Delsarte–Yudin and Cohn–Woo three-point bounds for 32 particles on the sphere S⁹ with the Gaussian core exp(−3r²)

N = 32 classical particles lie on the unit sphere in ℝ¹⁰, and r is the chord between two. The energy E sums exp(−3r²) over all 496 pairs, and E₀ is its minimum.

Bounds are rounded outwards (lower ones down, upper ones up). The percentages that pairs and triples leave or close come from the printed bounds, and shares of the slack are rounded so that they add up.

With t = x·y = 1 − r²/2, a pair has f(t) = exp(6t − 6). The zonal polynomials of S⁹ are P₁ = t, P₂ = (10t² − 1)/9, P₃ = (4t³ − t)/3, P₄ = (56t⁴ − 24t² + 1)/33, … By the addition theorem, each structure factor S_k = 1 + (1/16) Σ_pairs P_k(t) is a sum of squares. For h = Σ c_k P_k,
E = 512 c₀ − 16 h(1) + Σ_pairs (f − h) + 16 Σ_(k≥1) c_k S_k,
so E₀ ≥ 512 c₀ − 16 h(1) if h ≤ f and c₁, c₂, … ≥ 0.

Where should h touch f? The uniform moments are ⟨t^j⟩ = 0, 1/10, 0, 1/40, … If S₁ to S_m vanished, a particle's 31 partners would have Σ t^j = 32⟨t^j⟩ − 1 = −1, 11/5, −1, −1/5, … up to j = m. Rule m, the Gauss or Radau quadrature for these sums, puts w partners at each root t of a polynomial. As f's derivatives are nonnegative, its Hermite interpolant there is an h ≤ f. Each has c_k ≥ 0, and proves E₀ ≥ 16 Σ w f. The last column is the rule's own 1 + Σ w P_(m+1)(t), which no real configuration can make negative. All entries are calculated from the unrounded t and w.
m | polynomial | t (w) | f(t) | lower bound | S_(m+1)
1 | 31t + 1 | −1/31 (31) | 0.002043 | 1.013 | −2.4
2 | (t + 1)(25t − 1) | −1 (2.15), 1/25 (28.85) | 6.144×10⁻⁶, 0.003151 | 1.454 | −1.5
3 | 35t² + 15t − 2 | −0.535 (6.71), 0.107 (24.29) | 9.984×10⁻⁵, 0.004703 | 1.838 | 1.3
At m = 4, the rule has a root outside (−1, 1). Rule 3 has S₅ = 1.6, S₆ = 0.76, S₇ = 0.78, S₈ = 1.1, S₉ = 1.1, and nothing negative up to k = 16, so by duality those degrees add nothing.

For an explicit h of degree 3, round the nodes to −0.5, −0.5, 0.1, 0.1 (doubled where h is tangent). Calculated unrounded and shown to 6 decimals, f's divided differences are
order 0: 0.000123, 0.000123, 0.004517, 0.004517
order 1: 0.00074, 0.007322, 0.027099
order 2: 0.010969, 0.032963
order 3: 0.036656
h = 0.000123 + 0.00074(t + 0.5) + 0.010969(t + 0.5)² + 0.036656(t + 0.5)²(t − 0.1)
= 0.00232 + 0.017208t + 0.043959t² + 0.036656t³
= 0.006715 + 0.026372 P₁ + 0.039563 P₂ + 0.027492 P₃.
Here f − h = (t + 0.5)²(t − 0.1)² f⁽⁴⁾(ξ)/24 ≥ 0, h(1) = 0.100142 and E₀ ≥ 1.83.

Could real particles follow rule 3? Call its shells A, B. The polynomials ℓ_a = Σ ℓ_ak P_k that are 1 on shell a and 0 on the others are 0.1663 − 1.5575 P₁, 0.8337 + 1.5575 P₁. Sums of their products would be uniform averages, so a pair in shell c, at t, would carry 32 Σ ℓ_ak ℓ_bk P_k(t)/n_k − ℓ_a(1)δ_bc − ℓ_b(1)δ_ac triangles with the other sides a and b, where n_k = 1, 10 counts harmonics. The table uses the unrounded t and ℓ.
ab on c | Gram determinant | count
AA on A | −0.166 | −0.488
AB on A | 0.477 | 6.2
BB on A | 0.678 | 18.089
AA on B | 0.477 | 1.713
AB on B | 0.678 | 4.998
BB on B | 0.968 | 18.29
The count is negative for AA on A. About one particle, each of its B partners would see others at azimuthal cosines −0.553 (×4.998), 0.096 (×18.29), so (from the unrounded values) their structure factors on S⁸ would start 0, 0, 0.24, 1.31, 1.53, 0.74.

For three distinct particles x, y, z let u = x·y, v = x·z, p = y·z − uv and q = (1 − u²)(1 − v²). The zonal polynomials of the azimuths about x become Q₀ = 1, Q₁ = p, Q₂ = (9p² − q)/8, Q₃ = (11p³ − 3pq)/8, Q₄ = (143p⁴ − 66p²q + 3q²)/80, Q₅ = (39p⁵ − 26p³q + 3pq²)/16, … Averaged over triples, M_k[i, j] = 30⟨u^i v^j Q_k⟩ + ⟨u^(i+j) (1 − u²)^k⟩ is positive semidefinite, by the same addition theorem, and the Gram determinant requires q ≥ p². A semidefinite program adds this up to total degree D, and interval arithmetic verifies its bound.
D | moments | nearest shells t (w) with w > 0.06, uncertified | lower bound | seconds
6 | 22 | −1 (0.1), −0.53 (6.6), −0.02 (2.3), 0.12 (22) | 1.8570 | 0.1
8 | 40 | −0.6 (3.5), −0.39 (4.1), 0.11 (23.3), 0.47 (0.1) | 1.9184 | 0.5
10 | 66 | −0.49 (7.6), −0.07 (0.9), 0.13 (22.5) | 1.9288 | 1.1
12 | 101 | −0.48 (7.9), 0.12 (23.1) | 1.9290 | 7.7
14 | 146 | −0.48 (7.9), 0.12 (23.1) | no gain | 7.5

The best of 1000 numerical descents has, numerically, the same distances around every particle. Its pairs lie at t = −3/5 (×80), 0 (×256), 1/5 (×160), where f = 6.773×10⁻⁵, 0.002479, 0.008230. Its verified energy gives 1.9290 ≤ E₀ ≤ 1.9568. Pairs alone leave 6.1% of the upper bound. Triples close 16.0% of that at D = 6, 67.7% at D = 8, 76.4% at D = 10, 76.6% at D = 12 and 76.6% at D = 14, leaving 1.4%.

At D = 8 the gain over pairs (uncertified) falls to 41% without M₀, 27% without M₁ and 70% without M₂. It stays above 95% without any one of q ≥ p², M₃ and M₄. At D = 14, S₁ to S₅ are 0, 0, 0.20, 1.1, 1.6 in the relaxed optimum (where 0 means under 10⁻⁴) and 0, 0, 0, 1.5, 1.4 in the trial. On the trial, the certificate's slack comes from penalized triangles (55%), M₂ (27%), M₀ (12%) and smaller terms (6%). No pair's slack can exceed the gap, so interval bounds on it show that a ground state has every r ≥ 0.19.